Consistent marginals for the cluster–Ising chain in a field

Each site n ∈ ℤ has a spin ½, with Pauli matrices Xₙ, Yₙ, Zₙ, and

H = Σₙ [−XₙZₙ₊₁Xₙ₊₂ − 0.5 XₙXₙ₊₁ + 2 Zₙ].

Bound the ground-state energy per site, e, by requiring a cluster's density matrix to look translation invariant.

Gaps and percentages come from the printed, rounded numbers, unless stated otherwise.

On sites 1…4, sharing each term equally among its copies gives

K = −(1/2) (X₁Z₂X₃ + X₂Z₃X₄) − (1/6) (X₁X₂ + X₂X₃ + X₃X₄) + (1/2) (Z₁ + Z₂ + Z₃ + Z₄),

whose translates add up to H. The sectors of K begin at −2.26693 for even parity of the number of steps down from all spins up and −1.737 for odd. So e ≥ −2.2670 (bounds are verified and rounded outwards). Averaged over translations, the true state has the same reduced density matrix (marginal) on sites 1, 2, 3 and on 2, 3, 4, and minimizing ⟨K⟩ under that condition raises the bound to −2.2420. To see what matters, each row below requires one more operator to have the same mean on all its copies in the cluster. Each was picked for its gain and simplicity, from up to 13 tried at that step.

operator | copies' means in the previous optimal density matrix | e ≥ | part of the full gain so far | lost if only this row is dropped (from unrounded values)
YₙYₙ₊₁ | −0.149, −0.216, −0.149 | −2.2629 | 16% | 88%
XₙXₙ₊₁ | 0.16, 0.004, 0.16 | −2.2431 | 96% | 81%
Zₙ | −0.901, −0.891, −0.891, −0.901 | −2.2420 | 100% | 4%

The multipliers of these conditions add terms that cancel between translates. Rounded, they give the certificate

K′ = −0.5 X₁Z₂X₃ − 0.5 X₂Z₃X₄ − 0.05 X₁X₂ − 0.4 X₂X₃ − 0.05 X₃X₄ + 0.3 Z₁ + 0.7 Z₂ + 0.7 Z₃ + 0.3 Z₄ + 0.2 Y₁Y₂ − 0.4 Y₂Y₃ + 0.2 Y₃Y₄.

The sectors of K′ begin at −2.242002 for even parity and −2.159 for odd. So e ≥ −2.24201. The last row's −2.2420 uses the multipliers before rounding, in a separate certificate.

On sites 1…5, equal shares give −2.2332, and equal marginals on 1…4 and on 2…5 give −2.1920.

operator | copies' means in the previous optimal density matrix | e ≥ | part of the full gain so far | lost if only this row is dropped (from unrounded values)
ZₙZₙ₊₁ | 0.839, 0.777, 0.777, 0.839 | −2.2101 | 56% | 0.2%
ZₙZₙ₊₂ | 0.871, 0.945, 0.871 | −2.2020 | 76% | 33%
Zₙ | −0.913, −0.863, −0.894, −0.863, −0.913 | −2.19521 | 92% | 24%
XₙXₙ₊₁ | 0.159, 0.133, 0.133, 0.159 | −2.1920 | 100% | 8%

Rounded, the multipliers of these conditions give

K″ = −0.35 X₁Z₂X₃ − 0.3 X₂Z₃X₄ − 0.35 X₃Z₄X₅ − 0.25 X₂X₃ − 0.25 X₃X₄ − 0.05 Z₁ + 0.45 Z₂ + 1.2 Z₃ + 0.45 Z₄ − 0.05 Z₅ − 0.05 Z₁Z₂ + 0.05 Z₂Z₃ + 0.05 Z₃Z₄ − 0.05 Z₄Z₅ − 0.15 Z₁Z₃ + 0.3 Z₂Z₄ − 0.15 Z₃Z₅.

The sectors of K″ begin at −2.125 for even parity and −2.19471 for odd. So e ≥ −2.1948. The last row's −2.1920 uses the multipliers before rounding, in a separate certificate.

Matrix-product states of bond dimension χ give e ≤ −2.089 (χ = 2) and −2.151 (χ = 4 to 32). The best product state found has −2.000, so the correlation energy is about 0.151. The table's three lower bounds impose no condition, equal means for the terms of H, and equal marginals. The gap from the third to −2.151 is given relative to the correlation energy.

cluster | states | no condition | terms of H | marginals | gap | time
1, 2, 3 | 8 | −2.359 | −2.292 | −2.292 | 93% | 0.2 s
1…4 | 16 | −2.2670 | −2.264 | −2.2420 | 60% | 0.01 s
1…5 | 32 | −2.2332 | −2.192 | −2.1920 | 27% | 0.02 s
1…6 | 64 | −2.215 | −2.181 | −2.170 | 13% | 0.04 s
1…7 | 128 | −2.204 | −2.167 | −2.167 | 11% | 0.4 s

Hence −2.167 ≤ e ≤ −2.151. The lower bound comes from the marginals on sites 1…7, by a separate certificate that is not printed. On sites 1…7, operators outside H add nothing to the digits of −2.167.

uncertified mean | optimum on 4 spins | on 7 | trial state
XₙZₙ₊₁Xₙ₊₂ | 0.432 | 0.296 | 0.253
XₙXₙ₊₁ | 0.024 | 0.111 | 0.100
Zₙ | −0.899 | −0.907 | −0.924
YₙYₙ₊₁ | −0.070 | −0.137 | −0.133

The optimum has entropy under 0.01 bits on sites 1…4 but 0.29 on 1, 2, 3, a drop that no translation-invariant state can have. On 1…7 the drop is 0.27 bits.

With coefficient g on O = Zₙ, equal marginals within sites 1…6 and freshly optimized trial states with χ ≤ 16 give:

g | e ≥ | e ≤ | product state | gap | ⟨O⟩ at the optimum | in the trial state
0.5 | −1.1217 | −1.1136 | −0.7813 | 2.4% | −0.278 | −0.236
1 | −1.356 | −1.313 | −1.125 | 23% | −0.641 | −0.606
2 | −2.170 | −2.151 | −2.000 | 13% | −0.910 | −0.924
3 | −3.1110 | −3.1017 | −3.0000 | 9.1% | −0.962 | −0.967
4 | −4.0825 | −4.0766 | −4.0000 | 7.7% | −0.979 | −0.981